The equation of state of the pair-hopping model on the ladder with decorated rungs

Spin-½ electrons move on an infinite one-dimensional lattice with sites A, B and C in each cell. Each cell's bonds, with the far end's cell offset in brackets, are of two types:
  α (legs): A–A(1), C–C(1)
  β (rungs): A–B, B–C
Coordination numbers are 3 for A and C, and 2 for B.

  H = Σ_bonds [−t T_ij − W P_ij] + Σ_sites U d_i,

with T_ij = Σ_σ (c†_iσ c_jσ + h.c.), n_i = n_i↑ + n_i↓, d_i = n_i↑ n_i↓ and P_ij = c†_i↑ c†_i↓ c_j↓ c_j↑ + h.c. Here t = 1, W = 1 and U = −2. Let e(n) be the ground-state energy per site at n electrons per site. What do bounds on it prove about the chemical potential, the charge gap at n = 1 and phase separation?

Bounds are rounded outwards (lower ones down, upper ones up), the lines' intercepts down and trial values Φ up; a tiny safety margin can shift even round values. Percentages come from the printed numbers.

Lower bounds come from Anderson's argument. In a symmetry-averaged state equivalent terms have equal means, so one cell of H − μ Σ n_i has the same mean as any cluster operator h with the same total coefficient for each type of term. That mean is at least the lowest level of h over all particle numbers. The equivalent sites are A ~ C. The coefficients are optimized on the sites A0 A1 B1 A2, and then on A0 B0 C0 A1 B1 C1 A2 C2, there with T_ij and S_i·S_j allowed on further pairs (S_i the spin at i), in 7 s a point. Sites are named by position, so B1 is site B of cell 1. Upper bounds are from matrix-product states of bond dimension up to 56. The gap between the two is given relative to the energy that the upper bound gains over uncorrelated sites, filled at random so as to minimize just the on-site terms.

At n = 1, with sites numbered from 1 as listed, the coefficients on four sites, at μ = −1, round to
  h = −2(T_12 + T_24)/2 − 2 T_23 − 2(P_12 + P_24)/2 − 2 P_23 + 0.98(d_1 + d_4)/2 − 4.98 d_2 − 2 d_3 − 0.49(n_1 + n_4)/2 + 2.49 n_2 + n_3.
With 0, 1, 2, … electrons the lowest levels are about 0.00, −1.26, −4.95, −5.100, −5.132, −5.100, −4.95, −1.26, 0.00. The proved minimum gives e ≥ [−5.1316 − 1 × 3]/3 ≥ −2.711.

The table's other lower bounds, including all those on 8 sites, come from separate certificates that are not shown. Unless stated otherwise, what follows uses the better lower bound in each row. Each certificate holds at every density, as a line of slope μ below e(n).
n | lower bound, 4 sites | lower bound, 8 sites | upper bound | uncorrelated sites | gap | the better bound's line
1/6 | −0.620 | −0.590 | −0.554 | −0.167 | 9.3% | −0.001 − 3.538n
1/3 | −1.240 | −1.147 | −1.062 | −0.333 | 12% | −0.087 − 3.181n
1/2 | −1.833 | −1.650 | −1.508 | −0.500 | 14% | −0.48 − 2.34n
2/3 | −2.199 | −2.009 | −1.886 | −0.667 | 10% | −0.683 − 1.989n
5/6 | −2.502 | −2.298 | −2.191 | −0.833 | 7.9% | −1.052 − 1.496n
1 | −2.711 | −2.513 | −2.418 | −1.000 | 6.7% | −1.512 − 1.001n
4/3 | −2.866 | −2.675 | −2.553 | −1.333 | 10% | −2.661 − 0.011n
5/3 | −2.574 | −2.481 | −2.396 | −1.667 | 12% | −4.45 + 1.181n
11/6 | −2.287 | −2.257 | −2.221 | −1.833 | 9.3% | −5.077 + 1.538n
Exactly, e(0) = 0 and e(2) = −2.

Since e is convex, its slopes on either side of n lie between those of any chords to a lower and a higher density. The best chords give:
  n = 1/6: μ ≥ (−0.590 − 0)/(1/6) ≥ −3.54 and μ ≤ (−1.062 + 0.590)/(1/6) ≤ −2.83
  n = 1/3: μ ≥ (−1.147 − 0)/(1/3) ≥ −3.45 and μ ≤ (−1.886 + 1.147)/(1/3) ≤ −2.21
  n = 1/2: μ ≥ (−1.650 + 0.554)/(1/3) ≥ −3.29 and μ ≤ (−2.191 + 1.650)/(1/3) ≤ −1.62
  n = 2/3: μ ≥ (−2.009 + 1.062)/(1/3) ≥ −2.85 and μ ≤ (−2.418 + 2.009)/(1/3) ≤ −1.22
  n = 5/6: μ ≥ (−2.298 + 1.508)/(1/3) ≥ −2.37 and μ ≤ (−2.418 + 2.298)/(1/6) ≤ −0.72
  n = 1: μ ≥ (−2.513 + 1.886)/(1/3) ≥ −1.89 and μ ≤ (−2.553 + 2.513)/(1/3) ≤ −0.12
  n = 4/3: μ ≥ (−2.675 + 2.418)/(1/3) ≥ −0.78 and μ ≤ (−2.396 + 2.675)/(1/3) ≤ 0.84
  n = 5/3: μ ≥ (−2.481 + 2.553)/(1/3) ≥ 0.21 and μ ≤ (−2 + 2.481)/(1/3) ≤ 1.45
  n = 11/6: μ ≥ (−2.257 + 2.396)/(1/6) ≥ 0.83 and μ ≤ (−2 + 2.257)/(1/6) ≤ 1.55
The charge gap at n = 1, the jump of the slope, is at most −0.12 + 1.89 = 1.77. Chords cannot show that it is positive.

If two densities coexist, e is linear between them. That rules out these pairs, and any that enclose them:
  0 and 1/2: mixed with weights 2/3 and 1/3, they have energy at least −0.550, but e(1/6) ≤ −0.554;
  1/6 and 5/6: mixed with weights 1/2 and 1/2, they have energy at least −1.444, but e(1/2) ≤ −1.508;
  1/3 and 1: mixed with weights 1/2 and 1/2, they have energy at least −1.830, but e(2/3) ≤ −1.886;
  2/3 and 4/3: mixed with weights 1/2 and 1/2, they have energy at least −2.342, but e(1) ≤ −2.418;
  1 and 5/3: mixed with weights 1/2 and 1/2, they have energy at least −2.497, but e(4/3) ≤ −2.553;
  4/3 and 2: mixed with weights 1/2 and 1/2, they have energy at least −2.338, but e(5/3) ≤ −2.396.

At a given μ the density minimizes e − μn. A line a + sn and a trial value Φ of e − μn then require a + (s − μ)n ≤ Φ.
  At μ = −2.5 the state with n = 1/2 reaches −0.258, so n ≥ (−0.258 + 0.087)/(−3.181 + 2.5) ≥ 0.25 and n ≤ (−0.258 + 1.052)/(−1.496 + 2.5) ≤ 0.80.
  At μ = −1.5 the state with n = 5/6 reaches −0.941, so n ≥ (−0.941 + 0.480)/(−2.34 + 1.5) ≥ 0.54 and n ≤ (−0.941 + 1.512)/(−1.001 + 1.5) ≤ 1.15.
  At μ = −0.5 the state with n = 1 reaches −1.918, so n ≥ (−1.918 + 1.052)/(−1.496 + 0.5) ≥ 0.86 and n ≤ (−1.918 + 4.450)/(1.181 + 0.5) ≤ 1.51.
  At μ = 0.5 the state with n = 5/3 reaches −3.229, so n ≥ (−3.229 + 1.512)/(−1.001 − 0.5) ≥ 1.14 and n ≤ (−3.229 + 5.077)/(1.538 − 0.5) ≤ 1.79.